Which excitation classes a density-matrix bound needs: HBSiH⁻, (8e, 8o)

The model geometry is planar Cs, with these bond lengths in Å: B–Si 1.66; B–H1 1.14; Si–H2 1.25. Angles: H1–B–Si 147°, H2–Si–B 158°. Dihedral: H1–B–Si–H2 0°. H is the Coulomb Hamiltonian of 8 electrons in the 8 natural orbitals of a ¹A′ CASSCF/cc-pVDZ solution, with 7 inner orbitals (6 a′, 1 a″) kept full. This finite model is defined by its integrals in double precision, and its lower bounds say nothing about the continuum.

Orbitals (Cs labels; main atomic weights):
1 (a′): σ(B–H1, Si–H2); H2 1s 31%, Si 3p 22%, H1 1s 18%
2 (a′): σ(B–H1, Si–H2); H1 1s 31%, B 2p 27%, H2 1s 21%
3 (a″): π(B–Si); Si 3p 60%, B 2p 39%
4 (a′): in-plane π(B–Si); Si 3p 53%, B 2p 34%
5 (a′): in-plane π*(B–Si); B 2p 43%, Si 3p 28%
6 (a″): π*(B–Si); B 2p 58%, Si 3p 38%
7 (a′): σ*(B–H1, Si–H2); H1 1s 25%, B 2p 21%, Si 3s 14%
8 (a′): σ*(B–H1, Si–H2); H1 1s 21%, B 2p 17%, Si 3p 15%, non-valence 13%

The determinant Φ with occupations |22220000⟩ lies at −314.5795 hartree. E is H's lowest singlet eigenvalue, in millihartree (mEh) from there, and −E will be called the correlation energy. If operators are sorted by whether each index is filled or empty in Φ, which classes tighten the lower bound?

Energy bounds are rounded outwards (lower ones down, upper ones up). The gaps and percentages that follow come from the printed numbers.

⟨H⟩ is linear in the one- and two-electron density matrices (the moments), so its minimum under conditions that every state obeys is a lower bound, here certified in interval arithmetic. The minimizing moments are called the optimum. With annihilators a, occupations n = a†a and their total N, ⟨B†B⟩ ≥ 0 for any linear combination B of monomials aa (D), a†a† (Q) or a†a (G). For aaa (T1) or a†aa (T2), the three-electron terms cancel in ⟨B†B + BB†⟩ ≥ 0. The moments are spin-invariant, and obey the sum rules ⟨X(N − 8)⟩ = ⟨XS_z⟩ = 0 for X = 1 or a†a.

Full CI (924 ¹A′ functions) gives a state Ψ with the leading weights |22220000⟩ 0.878, |22202000⟩ 0.045, |22111100⟩ 0.029, |22020200⟩ 0.021, |11220011⟩ 0.0044, |22002200⟩ 0.0032 and occupations 1.983, 1.980, 1.915, 1.867, 0.139, 0.085, 0.018, 0.014. Ψ proves E ≤ −86.425 and is numerically exact, so a lower bound's gap to that is its own slack. DQG gives E ≥ −98.36 in 0.5 s, a gap of 11.935 mEh, or 14% of the correlation energy.

Write o for an annihilator on the filled orbitals 1, 2, 3 and 4, and v for one on the empty 5, 6, 7 and 8. The column Φ has ⟨B†B⟩, or ⟨B†B + BB†⟩, in Φ for a monomial B on distinct spin orbitals. Moments are uncertified. Barring one class of monomials from the B of DQG gives:
class | monomials | Φ | E ≥ without it | factor on the gap
oo (D) | C(8,2) = 28 | 1 | −102.05 | ×1.31
ov (D) | 8×8 = 64 | 0 | −100.49 | ×1.18
vv (D) | C(8,2) = 28 | 0 | −102.19 | ×1.32
o†o† (Q) | C(8,2) = 28 | 0 | −103.18 | ×1.40
o†v† (Q) | 8×8 = 64 | 0 | −99.59 | ×1.10
v†v† (Q) | C(8,2) = 28 | 1 | −103.06 | ×1.39
o†o (G) | 8×8 = 64 | 0 | −134.6 | ×4.04
o†v (G) | 8×8 = 64 | 0 | −330 | ×20.4
v†o (G) | 8×8 = 64 | 1 | −308 | ×18.6
v†v (G) | 8×8 = 64 | 0 | −140.6 | ×4.54

Without vv, the optimum violates D, for example on orbitals 4 [in-plane π(B–Si)], 5 [in-plane π*(B–Si)] and 7 [σ*(B–H1, Si–H2)]. Take B₁ = a₄↓a₄↑, B₂ = a₅↓a₅↑ and B₃ = a₇↓a₇↑.
rounded mean of | Ψ | optimum
B₁†B₁ = n₄↑n₄↓ | 0.917 | 0.915
B₂†B₂ = n₅↑n₅↓ | 0.051 | 0.054
B₃†B₃ = n₇↑n₇↓ | 0.004 | 0.005
B₁†B₂ = a†₄↑a†₄↓a₅↓a₅↑ | −0.211 | −0.229
B₁†B₃ = a†₄↑a†₄↓a₇↓a₇↑ | −0.005 | −0.054
B₂†B₃ = a†₅↑a†₅↓a₇↓a₇↑ | 0.003 | −0.010
For B = B₁ + 3B₂ + 3B₃, the last column gives ⟨B†B⟩ = 0.915 + 9×0.054 + 9×0.005 − 6×0.229 − 6×0.054 − 18×0.010 = −0.432, against 0.170 in Ψ.

Without o†o†, the optimum violates Q, for example on orbitals 1 [σ(B–H1, Si–H2)], 4 [in-plane π(B–Si)] and 5 [in-plane π*(B–Si)]. Take B₁ = a†₅↑a†₅↓, B₂ = a†₄↑a†₄↓ and B₃ = a†₁↑a†₁↓.
rounded mean of | Ψ | optimum
B₁†B₁ = (1−n₅↑)(1−n₅↓) = 1 − n₅↑ − n₅↓ + n₅↑n₅↓ | 0.913 | 0.907
B₂†B₂ = (1−n₄↑)(1−n₄↓) = 1 − n₄↑ − n₄↓ + n₄↑n₄↓ | 0.051 | 0.048
B₃†B₃ = (1−n₁↑)(1−n₁↓) = 1 − n₁↑ − n₁↓ + n₁↑n₁↓ | 0.004 | 0.006
B₁†B₂ = a₅↓a₅↑a†₄↑a†₄↓ = a†₄↑a†₄↓a₅↓a₅↑ | −0.211 | −0.223
B₁†B₃ = a₅↓a₅↑a†₁↑a†₁↓ = a†₁↑a†₁↓a₅↓a₅↑ | −0.022 | −0.073
B₂†B₃ = a₄↓a₄↑a†₁↑a†₁↓ = a†₁↑a†₁↓a₄↓a₄↑ | 0.005 | −0.003
For B = B₁ + 3B₂ + 3B₃, the last column gives ⟨B†B⟩ = 0.907 + 9×0.048 + 9×0.006 − 6×0.223 − 6×0.073 − 18×0.003 = −0.437, against 0.100 in Ψ.

Without o†v, the optimum violates G, for example on orbitals 3 [π(B–Si)], 4 [in-plane π(B–Si)], 5 [in-plane π*(B–Si)] and 6 [π*(B–Si)]. Take B₁ = a†₆↓a₃↓, B₂ = a†₅↓a₄↓ and B₃ = a†₃↑a₆↑.
rounded mean of | Ψ | optimum
B₁†B₁ = n₃↓(1−n₆↓) = n₃↓ − n₃↓n₆↓ | 0.952 | 0.825
B₂†B₂ = n₄↓(1−n₅↓) = n₄↓ − n₄↓n₅↓ | 0.925 | 0.814
B₃†B₃ = (1−n₃↑)n₆↑ = n₆↑ − n₃↑n₆↑ | 0.037 | 0.161
B₁†B₂ = a†₃↓a₆↓a†₅↓a₄↓ = −a†₃↓a†₅↓a₆↓a₄↓ | −0.036 | 0.000
B₁†B₃ = a†₃↓a₆↓a†₃↑a₆↑ = a†₃↑a†₃↓a₆↓a₆↑ | −0.150 | −0.353
B₂†B₃ = a†₄↓a₅↓a†₃↑a₆↑ = −a†₃↑a†₄↓a₆↑a₅↓ | 0.098 | 0.351
For B = B₁ − B₂ + 2B₃, the last column gives ⟨B†B⟩ = 0.825 + 0.814 + 4×0.161 − 2×0.000 − 4×0.353 − 4×0.351 = −0.533, against 1.105 in Ψ.

Now add one three-index class to DQG. An eigenvalue is the least value of a condition's mean square over B with coefficients of norm 1, here at the DQG optimum (– if above −10⁻⁵).
class | monomials | Φ | eigenvalue | E ≥ | gap closed
ooo (T1) | C(8,3) = 56 | 1 | – | −98.36 | 0%
oov (T1) | C(8,2)×8 = 224 | 0 | −0.0074 | −95.56 | 23%
ovv (T1) | 8×C(8,2) = 224 | 0 | −0.0048 | −96.12 | 19%
vvv (T1) | C(8,3) = 56 | 1 | – | −98.36 | 0%
o†oo (T2) | 8×C(8,2) = 224 | 0 | −0.0030 | −98.15 | 1.8%
o†ov (T2) | 8×8×8 = 512 | 0 | −0.0073 | −95.45 | 24%
o†vv (T2) | 8×C(8,2) = 224 | 1 | – | −98.36 | 0%
v†oo (T2) | 8×C(8,2) = 224 | 1 | – | −98.36 | 0%
v†ov (T2) | 8×8×8 = 512 | 0 | −0.0057 | −96.53 | 15%
v†vv (T2) | 8×C(8,2) = 224 | 0 | −0.0025 | −98.27 | 0.8%

Within o†ov, the DQG optimum violates T2, for example on orbitals 1 [σ(B–H1, Si–H2)], 3 [π(B–Si)] and 8 [σ*(B–H1, Si–H2)]. Take B₁ = a†₁↓a₈↑a₃↑ and B₂ = a†₃↓a₈↑a₁↑ (braces are anticommutators).
rounded mean of | Ψ | DQG
{B₁†, B₁} = (1−n₁↓)n₃↑n₈↑ + n₁↓(1−n₃↑)(1−n₈↑) = n₁↓ − n₁↓n₃↑ − n₁↓n₈↑ + n₃↑n₈↑ | 0.0436 | 0.0459
{B₂†, B₂} = n₁↑(1−n₃↓)n₈↑ + (1−n₁↑)n₃↓(1−n₈↑) | 0.0051 | 0.0009
{B₁†, B₂} = −[n₈↑ + (1−n₈↑)]a†₃↑a†₃↓a₁↓a₁↑ = −a†₃↑a†₃↓a₁↓a₁↑ | −0.0040 | −0.0098
In the last column the cross term's size exceeds the Cauchy–Schwarz limit √(0.0459×0.0009) = 0.0064. For B = B₁ + 4B₂, ⟨B†B + BB†⟩ = 0.0459 + 16×0.0009 − 8×0.0098 = −0.0181, against 0.0932 in Ψ. Alone, this 2×2 block gains next to nothing.

Two classes in the same B also bring their cross terms. The best six of the 21 pairs within T1 or T2:
pair | their separate shares | E ≥ | gap closed
oov with ovv | 23% and 19% | −92.72 | 47%
o†ov with v†ov | 24% and 15% | −93.23 | 43%
o†oo with v†ov | 1.8% and 15% | −93.89 | 37%
o†ov with v†vv | 24% and 0.8% | −93.94 | 37%
o†vv with v†ov | 0% and 15% | −94.00 | 37%
oov with vvv | 23% and 0% | −94.20 | 35%

Across oov and ovv, the DQG optimum violates T1, for example on orbitals 3 [π(B–Si)], 4 [in-plane π(B–Si)], 5 [in-plane π*(B–Si)] and 6 [π*(B–Si)]. Take B₁ = a₆↓a₄↑a₃↑ and B₂ = a₅↓a₅↑a₄↑.
rounded mean of | Ψ | DQG
{B₁†, B₁} = n₃↑n₄↑n₆↓ + (1−n₃↑)(1−n₄↑)(1−n₆↓) = 1 − n₃↑ − n₄↑ − n₆↓ + n₃↑n₄↑ + n₃↑n₆↓ + n₄↑n₆↓ | 0.00420 | 0.00119
{B₂†, B₂} = n₄↑n₅↑n₅↓ + (1−n₄↑)(1−n₅↑)(1−n₅↓) | 0.00258 | 0.00019
{B₁†, B₂} = −[n₄↑ + (1−n₄↑)]a†₃↑a†₆↓a₅↓a₅↑ = −a†₃↑a†₆↓a₅↓a₅↑ | −0.00007 | −0.00102
In the last column the cross term's size exceeds the Cauchy–Schwarz limit √(0.00119×0.00019) = 0.00048. For B = B₁ + B₂, ⟨B†B + BB†⟩ = 0.00119 + 0.00019 − 2×0.00102 = −0.00066, against 0.00664 in Ψ. Alone, this 2×2 block gains next to nothing.

Across o†ov and v†ov, the DQG optimum violates T2, for example on orbitals 1 [σ(B–H1, Si–H2)], 3 [π(B–Si)], 4 [in-plane π(B–Si)], 5 [in-plane π*(B–Si)] and 6 [π*(B–Si)]. Take B₁ = a†₁↓a₆↑a₄↑, B₂ = a†₆↓a₆↑a₃↑ and B₃ = a†₆↓a₅↑a₄↑.
rounded mean of | Ψ | DQG
{B₁†, B₁} = (1−n₁↓)n₄↑n₆↑ + n₁↓(1−n₄↑)(1−n₆↑) = n₁↓ − n₁↓n₄↑ − n₁↓n₆↑ + n₄↑n₆↑ | 0.0570 | 0.0668
{B₂†, B₂} = n₃↑n₆↑(1−n₆↓) + (1−n₃↑)(1−n₆↑)n₆↓ | 0.0093 | 0.0078
{B₃†, B₃} = n₄↑n₅↑(1−n₆↓) + (1−n₄↑)(1−n₅↑)n₆↓ | 0.0045 | 0.0020
{B₁†, B₂} = [n₆↑ + (1−n₆↑)]a†₄↑a†₆↓a₃↑a₁↓ = a†₄↑a†₆↓a₃↑a₁↓ | −0.0006 | −0.0025
{B₁†, B₃} = [n₄↑ + (1−n₄↑)]a†₆↑a†₆↓a₅↑a₁↓ = a†₆↑a†₆↓a₅↑a₁↓ | 0.0003 | 0.0077
{B₂†, B₃} = [(1−n₆↓) + n₆↓]a†₃↑a†₆↑a₅↑a₄↑ = a†₃↑a†₆↑a₅↑a₄↑ | 0.0033 | 0.0040
For B = B₁ + 2B₂ − 5B₃, the last column gives ⟨B†B + BB†⟩ = 0.0668 + 4×0.0078 + 25×0.0020 − 4×0.0025 − 10×0.0077 − 20×0.0040 = −0.0190, against 0.1353 in Ψ. Alone, this 3×3 block gives E ≥ −98.34, closing 0.2% of the gap.

From the best pair, classes are added according to the eigenvalue that they expose at the last optimum.
added | eigenvalue | spin-adapted operators | E ≥ | gap over −E | DQG gap closed | seconds
oov, ovv | −0.0085 | 176 | −92.72 | 7.3% | 47% | 0.7
ooo | −0.0049 | 200 | −91.07 | 5.4% | 61% | 0.8
vvv | −0.0013 | 224 | −90.17 | 4.3% | 69% | 0.9
o†ov | −0.00035 | 416 | −90.14 | 4.3% | 69% | 1.2
v†vv | −0.00062 | 504 | −89.95 | 4.1% | 70% | 1.5
v†oo | −0.0015 | 592 | −89.26 | 3.3% | 76% | 1.8
v†ov | −0.0014 | 784 | −88.205 | 2.1% | 85% | 3.8
o†vv | −0.00061 | 872 | −87.969 | 1.8% | 87% | 4.4
o†oo | −0.00056 | 960 | −87.159 | 0.85% | 94% | 6.2

With 18% of the operators, oov and ovv bring 50% of what all of T1 and T2 bring.